Testing seven moments of three qubits

X, Y, Z are Pauli matrices. Does any state have these means?
  (a) ⟨X₃⟩ = −0.4, ⟨X₁X₂⟩ = 0.7, ⟨X₁X₃⟩ = −0.4, ⟨X₁Z₃⟩ = 0.6, ⟨X₂Z₃⟩ = 0, ⟨X₁X₂X₃⟩ = 0.1, ⟨X₁X₂Z₃⟩ = 0.1
  (b) ⟨X₃⟩ = −0.5, ⟨X₁X₂⟩ = 0.9, ⟨X₁X₃⟩ = −0.2, ⟨X₁Z₃⟩ = −0.3, ⟨X₂Z₃⟩ = −0.2, ⟨X₁X₂X₃⟩ = −0.1, ⟨X₁X₂Z₃⟩ = −0.5
  (c) ⟨X₃⟩ = −0.3, ⟨X₁X₂⟩ = −0.1, ⟨X₁X₃⟩ = 0.6, ⟨X₁Z₃⟩ = 0.7, ⟨X₂Z₃⟩ = −0.5, ⟨X₁X₂X₃⟩ = −0.3, ⟨X₁X₂Z₃⟩ = −0.1
  (d) ⟨X₃⟩ = 0.7, ⟨X₁X₂⟩ = 0.4, ⟨X₁X₃⟩ = −0.2, ⟨X₁Z₃⟩ = 0.8, ⟨X₂Z₃⟩ = 0.2, ⟨X₁X₂X₃⟩ = −0.3, ⟨X₁X₂Z₃⟩ = −0.1

(a) For A = x₁ + x₂·X₁X₃ + x₃·X₁Z₃ + x₄·X₂Z₃ + x₅·iX₂Y₃ with real x, every state has ⟨A†A⟩ = xᵀMx ≥ 0. Here Mᵢⱼ is the real part of ⟨Oᵢ†Oⱼ⟩, for the operators O in A:
  M₁₁ = 1; M₁₂ = ⟨X₁X₃⟩; M₁₃ = ⟨X₁Z₃⟩; M₁₄ = ⟨X₂Z₃⟩; M₁₅ = 0
  M₂₂ = 1; M₂₃ = 0; M₂₄ = 0; M₂₅ = −⟨X₁X₂Z₃⟩
  M₃₃ = 1; M₃₄ = ⟨X₁X₂⟩; M₃₅ = ⟨X₁X₂X₃⟩
  M₄₄ = 1; M₄₅ = ⟨X₃⟩
  M₅₅ = 1
With the given numbers, M = [[1, −0.4, 0.6, 0, 0], [−0.4, 1, 0, 0, −0.1], [0.6, 0, 1, 0.7, 0.1], [0, 0, 0.7, 1, −0.4], [0, −0.1, 0.1, −0.4, 1]]. No principal 2 × 2 minor is negative. Completing squares,
  10xᵀMx = (2/5)(5x₁ − 2x₂ + 3x₃)² + (1/10)(7x₃ + 10x₄ − 4x₅)² + (1/150)(24x₂ + 15x₃ + 38x₅)² + (3/950)(38x₂ − 59x₅)² − (1393/114)x₅².

The squared forms are independent, so a negative coefficient makes xᵀMx negative for some x, and no state has these means. For example, A = 2 + X₁X₃ − 2X₁Z₃ + 2X₂Z₃ + iX₂Y₃ demands 14 + 4⟨X₁X₃⟩ − 8⟨X₁Z₃⟩ + 8⟨X₂Z₃⟩ − 2⟨X₁X₂Z₃⟩ − 8⟨X₁X₂⟩ − 4⟨X₁X₂X₃⟩ + 4⟨X₃⟩ ≥ 0, but 14 + 4·(−0.4) − 8·0.6 − 2·0.1 − 8·0.7 − 4·0.1 + 4·(−0.4) = −0.2.

(b) With the given numbers, M = [[1, −0.2, −0.3, −0.2, 0], [−0.2, 1, 0, 0, 0.5], [−0.3, 0, 1, 0.9, −0.1], [−0.2, 0, 0.9, 1, −0.5], [0, 0.5, −0.1, −0.5, 1]]. Completing squares,
  10xᵀMx = (1/10)(−2x₁ + 10x₂ + 5x₅)² + (1/10)(−3x₁ + 10x₃ + 9x₄ − x₅)² + (1/190)(7x₁ + 19x₄ − 41x₅)² + (2/38095)(401x₁ + 105x₅)² − (1625/802)x₅².

No state has these means: A = X₁X₃ + 3X₁Z₃ − 4X₂Z₃ − 2iX₂Y₃ demands 30 + 4⟨X₁X₂Z₃⟩ − 24⟨X₁X₂⟩ − 12⟨X₁X₂X₃⟩ + 16⟨X₃⟩ ≥ 0, but 30 + 4·(−0.5) − 24·0.9 − 12·(−0.1) + 16·(−0.5) = −0.4.

(c) With the given numbers, M = [[1, 0.6, 0.7, −0.5, 0], [0.6, 1, 0, 0, 0.1], [0.7, 0, 1, −0.1, −0.3], [−0.5, 0, −0.1, 1, −0.3], [0, 0.1, −0.3, −0.3, 1]]. Completing squares,
  10xᵀMx = (1/10)(6x₁ + 10x₂ + x₅)² + (1/10)(7x₁ + 10x₃ − x₄ − 3x₅)² + (1/150)(15x₁ − 43x₄ + 15x₅)² + (1/30)(2x₄ + 15x₅)² − (64/25)x₄².

No state has these means: A = 3 − 2X₁X₃ − 2X₁Z₃ + X₂Z₃ demands 18 − 12⟨X₁X₃⟩ − 12⟨X₁Z₃⟩ + 6⟨X₂Z₃⟩ − 4⟨X₁X₂⟩ ≥ 0, but 18 − 12·0.6 − 12·0.7 + 6·(−0.5) − 4·(−0.1) = −0.2.

(d) With the given numbers, M = [[1, −0.2, 0.8, 0.2, 0], [−0.2, 1, 0, 0, 0.1], [0.8, 0, 1, 0.4, −0.3], [0.2, 0, 0.4, 1, 0.7], [0, 0.1, −0.3, 0.7, 1]]. Completing squares,
  10xᵀMx = (1/10)(−2x₁ + 10x₂ + x₅)² + (1/10)(8x₁ + 10x₃ + 4x₄ − 3x₅)² + (1/80)(16x₁ − 6x₄ + 13x₅)² + (1/12720)(318x₄ + 367x₅)² − (1177/318)x₅².

No state has these means: A = 1 − 2X₁Z₃ + 2X₂Z₃ − 2iX₂Y₃ demands 13 − 4⟨X₁Z₃⟩ + 4⟨X₂Z₃⟩ − 8⟨X₁X₂⟩ + 8⟨X₁X₂X₃⟩ − 8⟨X₃⟩ ≥ 0, but 13 − 4·0.8 + 4·0.2 − 8·0.4 + 8·(−0.3) − 8·0.7 = −0.6.